How much charge puts ClLi¹⁹⁺'s 3dδ level at −18?

An electron in ℝ³ has H = −½Δ − λ(17/r_A + 3/r_B) in atomic units, with A and B fixed 0.5 apart. 3dδ is the lowest level with axial angular momentum 2. We enclose the coupling λ at which its energy is −18.

Bounds are rounded outwards (lower ones down, upper ones up), and the denominator ⟨P·WP⟩ is rounded down. Gaps come from the printed bounds.

Put ξ = (r_A+r_B)/0.5, η = (r_B−r_A)/0.5 and ψ = (x+iy)²e^(−1.5ξ)P(ξ,η), with AB along z. Times 2r_Ar_B, the equation becomes LP = λWP, with W = 10ξ + 7η ≥ 3 and
LP = −(ξ²−1)(P_ξξ − 3P_ξ) − 6ξ(P_ξ − 1.5P) − (1−η²)(P_ηη − 2.25P) + 6ηP_η.
L is symmetric for the weight [(ξ²−1)(1−η²)]²e^(−3ξ), under which ξ and η are independent, with ⟨ξ⟩ = 47/21, ⟨ξ²⟩ = 115/21, ⟨η²⟩ = 1/7, ⟨η⁴⟩ = 1/21, ⟨η⁶⟩ = 5/231, ⟨η⁸⟩ = 5/429 and ⟨η¹⁰⟩ = 1/143.

λ is the lowest eigenvalue of this problem, and Temple's bound needs a floor ρ under the second. The values of 1/λ are the eigenvalues of the attraction relative to −½Δ + 18. For one charge Z they are (1/6)Z times 1/3 (once), 1/4, 1/5, …, from hydrogen's levels at m = 2. By Weyl's inequality, the sum's second is at most A's second plus B's first. So 1/λ₂ ≤ (17/6)(1/4) + (1/2)(1/3), and ρ = 8/7 will do. Adding the two top ones already gives λ ≥ 9/10.

L acts as
L(1) = 2.25 + 9ξ − 2.25η²,
L(η) = 8.25η + 9ξη − 2.25η³,
L(η²) = −2 + 16.25η² + 9ξη² − 2.25η⁴,
L(η³) = −6η + 26.25η³ + 9ξη³ − 2.25η⁵,
so P = 7 + 8η + 5η² + 2η³ has LP = 5.75 + 63ξ + 54η + 72ξη + 65.5η² + 45ξη² + 34.5η³ + 18ξη³ − 11.25η⁴ − 4.5η⁵ and WP = 70ξ + 49η + 80ξη + 56η² + 50ξη² + 35η³ + 20ξη³ + 14η⁴.
Then ⟨P·LP⟩/⟨P·WP⟩ ≈ 1630.104/1738.818, the mean, is between 0.93747 and 0.93748, so λ ≤ 0.93748. The residual f = LP − 0.94WP is
5.75 − 2.8ξ + 7.94η − 3.2ξη + 12.86η² − 2ξη² + 1.6η³ − 0.8ξη³ − 24.41η⁴ − 4.5η⁵.
Averaged over η, f² is about 50.751 − 47.301ξ + 11.351ξ², and its exact coefficients give ⟨f²⟩ ≤ 7.05. The variance is at most ⟨f²/W⟩/⟨P·WP⟩, and W ≥ 3 puts that under 7.05/(3×1738.818) ≤ 0.00136. Temple's bound, mean − variance/(ρ − mean), is λ ≥ 0.93747 − 0.00136/(8/7 − 0.93748) ≥ 0.9308.

Goerisch's device recovers what W ≥ 3 wastes: for any polynomial w, ⟨f²/W⟩ ≤ 2⟨fw⟩ − ⟨Ww²⟩ + ⟨(f−Ww)²⟩/3. From 2.35 at w = 0, the best w of degrees (0,1) in ξ and η gives 1.96 (λ ≥ 0.93198), (1,2) gives 0.651 (λ ≥ 0.93564), (1,4) gives 0.427 (λ ≥ 0.93627), (2,6) gives 0.291 (λ ≥ 0.93665) and (4,8) gives 0.265 (λ ≥ 0.93672).

At w = 0, dropping any term but the 7 from 7 + 8η + 5η² + 2η³ leaves [0.201, 0.982] without 8η, [0.728, 0.946] without 5η² and [0.915, 0.939] without 2η³.

Lehmann's method maximizes Temple's bound over all P of given degrees in ξ and η, still with ρ = 8/7. The small w has the same degrees as P, and the large w, which the gap refers to, one more in ξ and two more in η. Each row raises whichever degree turns out to help more.
degrees | λ ≥ (small w) | λ ≥ (large w) | λ ≤ | gap/λ | time
(0,0) | 0.316 | 0.868 | 0.987 | 13% | 1 ms
(0,1) | 0.870 | 0.926 | 0.944 | 1.9% | 2 ms
(0,2) | 0.9254 | 0.9349 | 0.9379 | 0.32% | 3 ms
(0,3) | 0.9328 | 0.9363 | 0.9375 | 0.13% | 4 ms
(1,3) | 0.93645 | 0.93697 | 0.93717 | 0.021% | 10 ms
(1,4) | 0.936832 | 0.937063 | 0.937155 | 0.0098% | 20 ms
(2,4) | 0.937085 | 0.937127 | 0.937144 | 0.0018% | 40 ms
(3,4) | 0.9371189 | 0.9371367 | 0.9371427 | 0.00064% | 70 ms
(3,5) | 0.9371352 | 0.9371400 | 0.9371424 | 0.00026% | 0.1 s

By scaling, charges 17 and 3 at the distance 0.5λ have the energy (−18)/λ². By the virial theorem, distance times energy falls as they part, so ClLi¹⁹⁺ at 0.5 has 3dδ below (−18)/0.937143 ≤ −19.20.